Delsarte–Yudin bounds for 20 particles on the sphere S⁶ with the flat-topped repulsion exp(−(r/1.2)⁴)

N = 20 classical particles lie on the unit sphere in ℝ⁷, and r is the chord between two. The energy E sums exp(−(r/1.2)⁴) over all 190 pairs, and E₀ is its minimum. Particles may coincide.

Bounds are rounded outwards (lower ones down, upper ones up). Gaps and the slack on the trial come from the printed bounds, and shares of the slack are rounded so that they add up.

Write exp(−(r/1.2)⁴) as f(t), with t = x·y = 1 − r²/2. The zonal polynomials of S⁶ are P₁ = t, P₂ = (7t² − 1)/6, P₃ = (3t³ − t)/2, P₄ = (33t⁴ − 18t² + 1)/16, P₅ = (143t⁵ − 110t³ + 15t)/48, … By the addition theorem, each structure factor S_k = 1 + (1/10) Σ_pairs P_k(t) is a sum of squares. For h = Σ c_k P_k,
E = 200 c₀ − 10 h(1) + Σ_pairs (f − h) + 10 Σ_(k≥1) c_k S_k,
so E₀ ≥ 200 c₀ − 10 h(1) if h ≤ f and c₁, c₂, … ≥ 0. Numerically f = 0.237 + 0.593 P₁ + 0.464 P₂ − 0.0140 P₃ − 0.221 P₄ − 0.105 P₅ + 0.0164 P₆ + … The negative P₃ term rules out h = f.

Linear programs find h, and interval arithmetic proves h ≤ f. The dual optimum (uncertified) gives a particle w partners at each contact point t, and its first negative S_k shows the least degree worth trying next.
degree | t (w) with w ≥ 0.01 | f(t) | lower bound | next S_k ≤ −0.002 (k ≤ 14) | seconds
1 | −0.053 (19) | 0.118 | 22.41 | S₂ = −2.1 | 0.02
2 | −1 (0.73), −0.075 (17.2), 1 (1) | 0.0004, 0.108, 1 | 28.821 | – | 0.01

The best of 300 descents puts the particles on 14 sites, to within r = 0.02: 6 sites holding 2 and 8 sites holding 1. Pairs of sites lie at t = −0.982 (×1), −0.978 (×6), −0.078 (×15), −0.030 (×12), 0.0002 (×30), 0.049 (×12), 0.113 (×15). Its S_k start 0.016, 0.055, 0.57, 3.7, 0.43, 2.1. Its verified energy gives 28.821 ≤ E₀ ≤ 29.584. Random positions average 45.01, so the correlation energy (the amount that the upper bound saves) is 15.43. Relative to the correlation energy, the gap is 46% at degree 1 and 4.9% at 2.

A short certificate is exactly
h = 0.1939 + 0.5 P₁ + 0.306 P₂,
with h ≤ f proved on 10 subintervals. It has h(1) = 0.9999 against f(1) = 1, so E₀ ≥ 28.781. Its slack on the trial is 0.803. From unrounded values, the S_k supply 31.2% of that, including S₁ (10.3%) and S₂ (20.9%). The table shares out the rest, assigning the trial's pairs to the nearest local minimum of f − h.
t | P₁, P₂ | f | h | pairs | share of slack
−1 | −1, 1 | 0.0004 | −0.0001 | 13 | 8.3%
−0.075 | −0.075, −0.16 | 0.1076 | 0.1074 | 171 | 60.4%
1 | 1, 1 | 1.0000 | 0.9999 | 6 | 0.1%

The same h gives E₀ ≥ 0.09695N² − 0.49995N for every N.
N | lower | trial's sites × occupancy | upper
18 | 22.412 | 8×2 + 2×1 | 23.034
19 | 25.499 | 5×2 + 9×1 | 26.348
20 | 28.781 | 6×2 + 8×1 | 29.584
21 | 32.256 | 7×2 + 7×1 | 32.960
22 | 35.924 | 8×2 + 6×1 | 36.762

Must particles come close? If all pairs have r ≥ r₀, h ≤ f is only needed there, and degree 14 gives E ≥ 29.055 for r₀ = 0.2, E ≥ 29.309 for r₀ = 0.3 and E ≥ 29.615 for r₀ = 0.4. The last exceeds the upper bound, so every ground state has a pair with r < 0.4.